A particle in a wavy disc with the harmonics 3 and 4

A hard wall follows (1.5ρ cos t, ρ sin t), with ρ = 1 + 0.1 cos 3t − 0.05 cos 4t. Bound the lowest eigenvalue λ of the continuum −∇² inside.

Bounds, including those on the sums u and v, are rounded outwards (lower ones down, upper ones up). Percentages come from the printed bounds.

The area is 1.509375π, so Faber–Krahn gives λ ≥ 3.831. In polar coordinates, these two sums solve −∇²ψ = k²ψ exactly, for k = 2.03 and 2.12:

u = J₀(2.03r) − 0.16 J₁(2.03r) cos θ + 0.68 J₂(2.03r) cos 2θ + 0.46 J₃(2.03r) cos 3θ − 0.75 J₄(2.03r) cos 4θ
v = J₀(2.12r) − 0.08 J₁(2.12r) cos θ + 0.62 J₂(2.12r) cos 2θ + 0.5 J₃(2.12r) cos 3θ − 0.63 J₄(2.12r) cos 4θ

Along the part of the wall that symmetry doesn't repeat, with each term rounded to three decimals and left out if that gives zero:

t | r, θ | u on the wall | v on the wall
0° | 1.575, 0.0° | −0.319 − 0.042 + 0.329 + 0.158 − 0.119 = 0.007 | −0.353 − 0.016 + 0.295 + 0.182 − 0.113 = −0.005
15° | 1.539, 10.1° | −0.299 − 0.046 + 0.310 + 0.131 − 0.085 = 0.011 | −0.336 − 0.019 + 0.279 + 0.152 − 0.081 = −0.005
30° | 1.427, 21.1° | −0.223 − 0.056 + 0.244 + 0.060 − 0.009 = 0.016 | −0.268 − 0.025 + 0.224 + 0.071 − 0.009 = −0.007
45° | 1.248, 33.7° | −0.065 − 0.065 + 0.118 − 0.020 + 0.041 = 0.009 | −0.118 − 0.030 + 0.111 − 0.023 + 0.039 = −0.021
60° | 1.060, 49.1° | 0.138 − 0.059 − 0.037 − 0.060 + 0.032 = 0.014 | 0.085 − 0.029 − 0.036 − 0.072 + 0.031 = −0.021
75° | 0.941, 68.1° | 0.275 − 0.035 − 0.163 − 0.048 − 0.001 = 0.028 | 0.226 − 0.017 − 0.157 − 0.058 − 0.001 = −0.007
90° | 0.950, 90.0° | 0.265 − 0.229 − 0.022 = 0.014 | 0.216 − 0.221 − 0.022 = −0.027
105° | 1.089, 111.9° | 0.105 + 0.033 − 0.195 + 0.069 − 0.002 = 0.010 | 0.051 + 0.016 − 0.186 + 0.083 − 0.001 = −0.037
120° | 1.289, 130.9° | −0.104 + 0.049 − 0.045 + 0.092 + 0.062 = 0.054 | −0.157 + 0.023 − 0.042 + 0.109 + 0.060 = −0.007
135° | 1.429, 146.3° | −0.224 + 0.050 + 0.126 + 0.026 + 0.063 = 0.041 | −0.270 + 0.022 + 0.116 + 0.030 + 0.060 = −0.042
150° | 1.427, 158.9° | −0.223 + 0.056 + 0.244 − 0.060 − 0.009 = 0.008 | −0.268 + 0.025 + 0.224 − 0.071 − 0.009 = −0.099
165° | 1.331, 169.9° | −0.143 + 0.069 + 0.300 − 0.101 − 0.054 = 0.071 | −0.194 + 0.032 + 0.279 − 0.119 − 0.052 = −0.054
180° | 1.275, 180.0° | −0.091 + 0.076 + 0.311 − 0.107 − 0.062 = 0.127 | −0.144 + 0.035 + 0.291 − 0.127 − 0.060 = −0.005

A fine grid with a bound on the second derivative proves u ≥ 0.0048 and v ≤ −0.0031 on the whole wall. As v(0) = 1, a nodal domain of v lies inside, so λ ≤ 2.12² = 4.4944. If u were negative somewhere inside, that nodal domain would have the level 2.03², and so by Faber–Krahn an area of at least 1.403π. For r ≤ 0.35, |Jₘ(x)| ≤ (x/2)ᵐ/m! gives u ≥ J₀(0.7105) − 0.104 > 0. The remaining area 1.386875π is too small. So u is positive, and by Barta λ ≥ 2.03² = 4.1209. Linear programs for the coefficients, which must leave a margin for the gaps in the grid, give:

highest order | lower | upper | gap/upper | time
0 | 2.33 | 6.72 | 65% | 0.1 s
1 | 2.54 | 6.41 | 60% | 0.3 s
2 | 3.70 | 5.26 | 30% | 0.4 s
4 | 4.16 | 4.46 | 6.7% | 0.6 s
7 | 4.25 | 4.37 | 2.7% | 0.9 s
11 | 4.288 | 4.333 | 1.0% | 1.2 s
17 | 4.301 | 4.320 | 0.44% | 1.9 s

The best lower bound, 4.301, beats Faber–Krahn by 12%.